Weighted clusters for a Kitaev-type model in a field on the simplex-decorated martini lattice, K = (−1, −1, −1, −1, −1), h = 0.2

Spins 1/2 with Pauli matrices σ = (X, Y, Z) sit on the infinite martini lattice with every site replaced by a fully connected group of sites, one for each of its bonds. Its 2D cell has twelve sites (A1 to A3, B1 to B6, C1 to C3), and C3(−1,0) is C3 shifted by (−1,0) cells. Each cell's 18 bonds form five symmetry classes:
class 1, K₁ = −1: x-bonds A1–B1, A3–B6; y-bonds A1–B2, A2–B4; z-bonds A2–B3, A3–B5 (making three-site paths)
class 2, K₂ = −1: x-bond B3–B4; y-bond B5–B6; z-bond B1–B2 (making dimers)
class 3, K₃ = −1: x-bond C2–C3; y-bond C1–C2; z-bond C1–C3 (making triangles)
class 4, K₄ = −1: x-bond B2–B5; y-bond B1–B3; z-bond B4–B6 (making dimers)
class 5, K₅ = −1: x-bond A2–C1; y-bond A3–C3(−1,0); z-bond A1–C2(0,−1) (making dimers)
H = Σ K σᵞᵢσᵞⱼ − h Σ (Xᵢ + Yᵢ + Zᵢ) counts each bond once, with h = 0.2. Here γ is the bond's own axis. Bound the ground-state energy per site, e.

Bounds are rounded outwards (lower ones down, upper ones up), and the levels in the term-by-term sum down. Unless stated otherwise, gaps and percentages come from the printed numbers.

Let k₁, k₂, k₃, k₄, k₅ be the means of ⟨σᵞσᵞ⟩ over each class and m(A), m(B), m(C) those of ⟨X + Y + Z⟩ over each letter's sites. Then e = −0.5 k₁ − 0.25 k₂ − 0.25 k₃ − 0.25 k₄ − 0.25 k₅ − 0.05 m(A) − 0.1 m(B) − 0.05 m(C). A symmetry that permutes the bonds' axes permutes X, Y and Z with them, by a rotation that includes time reversal if the permutation is odd. One bond is diagonal in Bell states, with levels 1, 1, −1, −1. X + Y + Z is ±√3. Term by term, e ≥ −(3/2) × 1 − 0.3465 = −1.8465.

Any state bounds e from above. These repeat a unit along the given cell vectors, perhaps with commuting or disjoint gates on top, so that interval arithmetic can evaluate them on the infinite lattice.
optimized unit | repeated by | e ≤
twelve unentangled spins | (1,0) (0,1) | −0.8464
twelve spins with 18 commuting gates exp(−iθSᶻSᶻ), one a bond, in local axes | (1,0) (0,1) | −0.9748
two 12-site clusters | (1,0) (1,−2) | −0.9897
one 12-site cluster joined by two 4-site gates | (1,0) (0,1) | −1.0006

For Anderson's cluster bound, spread one cell's total couplings, −6 for k₁, −3 for k₂, −3 for k₃, −3 for k₄, −3 for k₅, −0.6 for m(A), −1.2 for m(B) and −0.6 for m(C), over the matching terms in a cluster, to make an operator W. Averaged over its symmetry copies, ⟨W⟩ = 12e in the ground state, so e ≥ λ/12 for its lowest eigenvalue λ. The weights can be tuned, and other terms added with weights that cancel over equivalent places, since neither changes that average. These are three of 16 clusters tried with tuned weights, each the best trade-off of bound and simplicity in its size range, except II, picked as a weaker contrast:
I, A1 with its three neighbours and four further sites: A1, C2(0,−1), B1, B2, C1(0,−1), C3(0,−1), B3, B5
II, a class-1 bond with its three neighbours and three further sites: A1, B1, B2, C2(0,−1), B3, B5, C1(0,−1), A2
III, A1 with its three neighbours and six further sites: A1, C2(0,−1), B1, B2, C1(0,−1), C3(0,−1), B3, B5, A2(0,−1), A3(1,−1)

The table has certified lower bounds on e, with the number of free weights in brackets. The gap is from a row's best bound to the best trial state's energy, relative to that energy's magnitude, 1.0006.
cluster | sites | bonds by class | equal weights | tuned weights | added one- and two-site terms | gap | seconds
I | 8 | 2+1+3+2+1 | −1.0666 | −1.0538 (3) | −1.0128 (20) | 1.2% | 0.8
II | 8 | 3+1+1+2+1 | −1.1628 | −1.1122 (8) | −1.0597 (122) | 5.9% | 9
III | 10 | 2+1+3+2+3 | −1.0719 | −1.0450 (5) | −1.0109 (60) | 1.0% | 19
On III, tuned weights close 38% of the gap from −1.0719 and added one- and two-site terms 48%.

Number the sites of III from 1 to 10. Each row's terms share its weight evenly.
for | terms | equal weight | mean in a ground state of that W | tuned weight
k₁ | 1–3, 1–4 | −6 | 0.553 | −6
k₂ | 3–4 | −3 | 0.453 | −3
k₃ | 2–5, 2–6 | −2 | 0.466 | −2.3
k₃ | 5–6 | −1 | 0.344 | −0.7
k₄ | 3–7, 4–8 | −3 | 0.576 | −3
k₅ | 1–2 | −1 | 0.336 | −2.39
k₅ | 5–9, 6–10 | −2 | 0.724 | −0.61
m(A) | 1 | −0.2 | 1.240 | −0.56
m(A) | 9, 10 | −0.4 | 1.450 | −0.04
m(B) | 3, 4 | −0.6 | 1.332 | −0.86
m(B) | 7, 8 | −0.6 | 1.518 | −0.34
m(C) | 2 | −0.2 | 1.446 | −0.41
m(C) | 5, 6 | −0.4 | 1.427 | −0.19
Equal weights let k₅ be 0.336 on 1–2 but 0.724 on the equivalent 5–9. Tuning gives these two terms the weights −2.4 and −0.31, and both means become 0.540 in a mixture of the tuned W's lowest states. With these rounded weights, interval Cholesky factorization proves W ≥ −12.5395, so e ≥ −1.0450.

That optimum still tells apart operators that the lattice makes equivalent. Added terms equalize the sets (a), (b) and (c) in turn, each the best of up to four tried, using five of the 55 further free weights.
set | added terms | mean just before its turn | weight
(a) | Z₁X₂, Z₁Y₂ | 0.150 | −0.33
(a) | X₆Y₁₀, Y₅X₉ | 0.512 | 0.21
(a) | Z₅X₉, Z₆Y₁₀ | 0.338 | 0.12
(b) | X₄, Y₃ | 0.579 | −1
(b) | X₈, Y₇ | 0.900 | 1
(c) | X₂X₅, Y₂Y₆ | 0.070 | −0.35
(c) | Z₂Z₆, Z₂Z₅ | 0.248 | −0.03
(c) | X₅X₆, Y₅Y₆ | 0.132 | 0.38
The 13 earlier weights are now −6, −3, −2.25, −0.75, −3, −2.33, −0.67, −0.59, −0.01, −1.18, −0.02, −0.13, −0.47. With this rounding, W ≥ −12.1951, so e ≥ −1.0163, a gain of 0.0287. With unrounded weights, the three steps bring 18%, 79% and 3% of the gain. The table's −1.0109 comes from a separate certificate, with all 60 free weights tuned to seven decimals.

The best lower bound is the table's entry for III with added one- and two-site terms, whose certificate isn't printed. So −1.0109 ≤ e ≤ −1.0006, which is 0.1542 to 0.1645 below the unentangled state's −0.8464. Diagonalizing 12 sites with periods (1,0) (0,1) gives an uncertified −1.0029.
uncertified mean | optimum of cluster III | best trial state | difference × coefficient in e
k₁ | 0.4654 | 0.4553 | 0.0051
k₂ | 0.4796 | 0.4591 | 0.0051
k₃ | 0.4590 | 0.4477 | 0.0028
k₄ | 0.5400 | 0.5083 | 0.0079
k₅ | 0.5120 | 0.5056 | 0.0016
m(A) | 1.4344 | 1.4767 | −0.0021
m(B) | 1.3675 | 1.4536 | −0.0086
m(C) | 1.4409 | 1.4736 | −0.0016
The last column adds up to 0.0102, which differs from cluster III's gap of 0.0103 owing to rounding.

Retuning cluster I, without added terms, at other values of h gives these bounds, beside some of its uncertified means:
h | e ≥ | m(A) | m(B) | m(C)
0 | −0.8100 | −0.01 | −0.002 | −0.01
0.4 | −1.3559 | 1.55 | 1.57 | 1.57
0.6 | −1.6753 | 1.61 | 1.62 | 1.62
1 | −2.3353 | 1.67 | 1.67 | 1.67
Used as a trial state at another h, the original ground state has energy e + (−0.25 m(A) − 0.5 m(B) − 0.25 m(C))(h − 0.2), which can't be below that row's bound. Since e ≤ −1.0006, h = 1 gives 0.25 m(A) + 0.5 m(B) + 0.25 m(C) ≤ (−2.3353 + 1.0006)/(−0.8) ≤ 1.669 and h = 0 gives 0.25 m(A) + 0.5 m(B) + 0.25 m(C) ≥ (−0.8100 + 1.0006)/0.2 ≥ 0.953.